Positive operators on three qubits: is AB + BA ≥ 0?

X, Y, Z are Pauli matrices, and a string is a product of them. Show that A and B are nonnegative, and decide whether AB + BA ≥ 0, as it would be for numbers.
  (a) A = 7 − X₁ − 4X₂ − 2X₁Z₃; B = 5 + 2X₁X₂ + 2X₁X₃ − X₁Z₃
  (b) A = 6 − X₁ − X₂ + 4X₁Z₃; B = 7 + 3X₁X₂ − 3X₁X₃ + X₁Z₃
  (c) A = 5 − 2X₁ − X₂ + 2X₁Z₃; B = 6 − X₁X₂ + 4X₁X₃ + X₁Z₃
  (d) A = 4 − 2X₁ + X₂ + X₁Z₃; B = 6 + X₁X₂ + 4X₁X₃ + X₁Z₃

Bounds are rounded outwards (lower ones down, upper ones up).

(a) A sum Σ aP of mutually anticommuting strings squares to Σ a², so it is at least −√(Σ a²). Splitting the terms into such groups,
  −X₁ − 4X₂ − 2X₁Z₃ ≥ −7 (term by term)
and A ≥ 0. Likewise
  2X₁X₃ − X₁Z₃ ≥ −√(4 + 1) = −√5
  2X₁X₂ ≥ −2
and B ≥ 3 − √5 ≥ 0.76. If A and B commuted, that would settle it. But AB − BA = −8iY₃.

Anticommuting pairs drop out of the symmetric product: AB + BA = 74 − 44X₂ − 4X₃ + 2Z₃ − 26X₁ − 16X₁X₂X₃ + 8X₁X₂Z₃ − 8X₂Z₃ − 34X₁Z₃ + 28X₁X₂ + 28X₁X₃. The question is whether M = AB + BA = 74 + 2H is nonnegative, where H = −22X₂ − 2X₃ + Z₃ − 13X₁ − 8X₁X₂X₃ + 4X₁X₂Z₃ − 4X₂Z₃ − 17X₁Z₃ + 14X₁X₂ + 14X₁X₃.

Take these blocks side by side (unnormalized, with Z = 1 on ↑):
  7|↑↑⟩ − |↑↓⟩ + 7|↓↑⟩ − |↓↓⟩ on sites 1 and 3, with ⟨X₁⟩ = 1, ⟨X₃⟩ = ⟨X₁X₃⟩ = −7/25, ⟨Z₃⟩ = ⟨X₁Z₃⟩ = 24/25
  |↑⟩ + |↓⟩ on site 2, with ⟨X₂⟩ = 1
A term's mean is the product of its parts' means in the blocks. This gives ⟨H⟩ = −22 − 2·(−7/25) + 24/25 − 13 − 8·(−7/25) + 4·(24/25) − 4·(24/25) − 17·(24/25) + 14 + 14·(−7/25) = −37.48. Then ⟨M⟩ = 74 + 2·(−37.48) = −0.96, so the inequality is false. M's least eigenvalue (uncertified) is about −0.985.

(b) Grouping the terms,
  −X₁ − X₂ + 4X₁Z₃ ≥ −6 (term by term)
and A ≥ 0. Likewise
  −3X₁X₃ + X₁Z₃ ≥ −√(9 + 1) = −√10
  3X₁X₂ ≥ −3
and B ≥ 4 − √10 ≥ 0.83. But AB − BA = −24iY₃.

Now AB + BA = 92 − 20X₂ + 6X₃ − 2Z₃ − 20X₁ + 6X₁X₂X₃ − 2X₁X₂Z₃ + 24X₂Z₃ + 68X₁Z₃ + 36X₁X₂ − 36X₁X₃. The question is whether M = AB + BA = 92 + 2H is nonnegative, where H = −10X₂ + 3X₃ − Z₃ − 10X₁ + 3X₁X₂X₃ − X₁X₂Z₃ + 12X₂Z₃ + 34X₁Z₃ + 18X₁X₂ − 18X₁X₃.

Take these blocks side by side:
  |↑↑⟩ + 7|↑↓⟩ + |↓↑⟩ + 7|↓↓⟩ on sites 1 and 3, with ⟨X₁⟩ = 1, ⟨X₃⟩ = ⟨X₁X₃⟩ = 7/25, ⟨Z₃⟩ = ⟨X₁Z₃⟩ = −24/25
  |↑⟩ + |↓⟩ on site 2, with ⟨X₂⟩ = 1
This gives ⟨H⟩ = −10 + 3·(7/25) + 24/25 − 10 + 3·(7/25) + 24/25 + 12·(−24/25) + 34·(−24/25) + 18 − 18·(7/25) = −238/5 = −47.6. Then ⟨M⟩ = 92 + 2·(−47.6) = −3.2, so the inequality is false. M's least eigenvalue is about −3.214.

(c) Grouping the terms,
  −2X₁ − X₂ + 2X₁Z₃ ≥ −5 (term by term)
and A ≥ 0. Likewise
  4X₁X₃ + X₁Z₃ ≥ −√(16 + 1) = −√17
  −X₁X₂ ≥ −1
and B ≥ 5 − √17 ≥ 0.87. But AB − BA = 16iY₃.

Now AB + BA = 64 − 8X₂ − 16X₃ − 4Z₃ − 22X₁ − 8X₁X₂X₃ − 2X₁X₂Z₃ − 4X₂Z₃ + 34X₁Z₃ − 10X₁X₂ + 40X₁X₃. The question is whether M = AB + BA = 64 + 2H is nonnegative, where H = −4X₂ − 8X₃ − 2Z₃ − 11X₁ − 4X₁X₂X₃ − X₁X₂Z₃ − 2X₂Z₃ + 17X₁Z₃ − 5X₁X₂ + 20X₁X₃.

Take these blocks side by side:
  |↑↑⟩ − 3|↑↓⟩ + |↓↑⟩ − 3|↓↓⟩ on sites 1 and 3, with ⟨X₁⟩ = 1, ⟨X₃⟩ = ⟨X₁X₃⟩ = −3/5, ⟨Z₃⟩ = ⟨X₁Z₃⟩ = −4/5
  |↑⟩ + |↓⟩ on site 2, with ⟨X₂⟩ = 1
This gives ⟨H⟩ = −4 − 8·(−3/5) − 2·(−4/5) − 11 − 4·(−3/5) + 4/5 − 2·(−4/5) + 17·(−4/5) − 5 + 20·(−3/5) = −172/5 = −34.4. Then ⟨M⟩ = 64 + 2·(−34.4) = −4.8, so the inequality is false. M's least eigenvalue is about −4.844.

(d) Grouping the terms,
  −2X₁ + X₂ + X₁Z₃ ≥ −4 (term by term)
and A ≥ 0. Likewise
  4X₁X₃ + X₁Z₃ ≥ −√(16 + 1) = −√17
  X₁X₂ ≥ −1
and B ≥ 5 − √17 ≥ 0.87. But AB − BA = 8iY₃.

Now AB + BA = 50 + 8X₂ − 16X₃ − 4Z₃ − 22X₁ + 8X₁X₂X₃ + 2X₁X₂Z₃ + 2X₂Z₃ + 20X₁Z₃ + 8X₁X₂ + 32X₁X₃. The question is whether M = AB + BA = 50 + 2H is nonnegative, where H = 4X₂ − 8X₃ − 2Z₃ − 11X₁ + 4X₁X₂X₃ + X₁X₂Z₃ + X₂Z₃ + 10X₁Z₃ + 4X₁X₂ + 16X₁X₃.

Take these blocks side by side:
  |↑↑⟩ − 3|↑↓⟩ + |↓↑⟩ − 3|↓↓⟩ on sites 1 and 3, with ⟨X₁⟩ = 1, ⟨X₃⟩ = ⟨X₁X₃⟩ = −3/5, ⟨Z₃⟩ = ⟨X₁Z₃⟩ = −4/5
  |↑⟩ − |↓⟩ on site 2, with ⟨X₂⟩ = −1
This gives ⟨H⟩ = 4·(−1) − 8·(−3/5) − 2·(−4/5) − 11 + 4·(−3/5)·(−1) + (−4/5)·(−1) + (−1)·(−4/5) + 10·(−4/5) + 4·(−1) + 16·(−3/5) = −131/5 = −26.2. Then ⟨M⟩ = 50 + 2·(−26.2) = −2.4, so the inequality is false. M's least eigenvalue is about −2.422.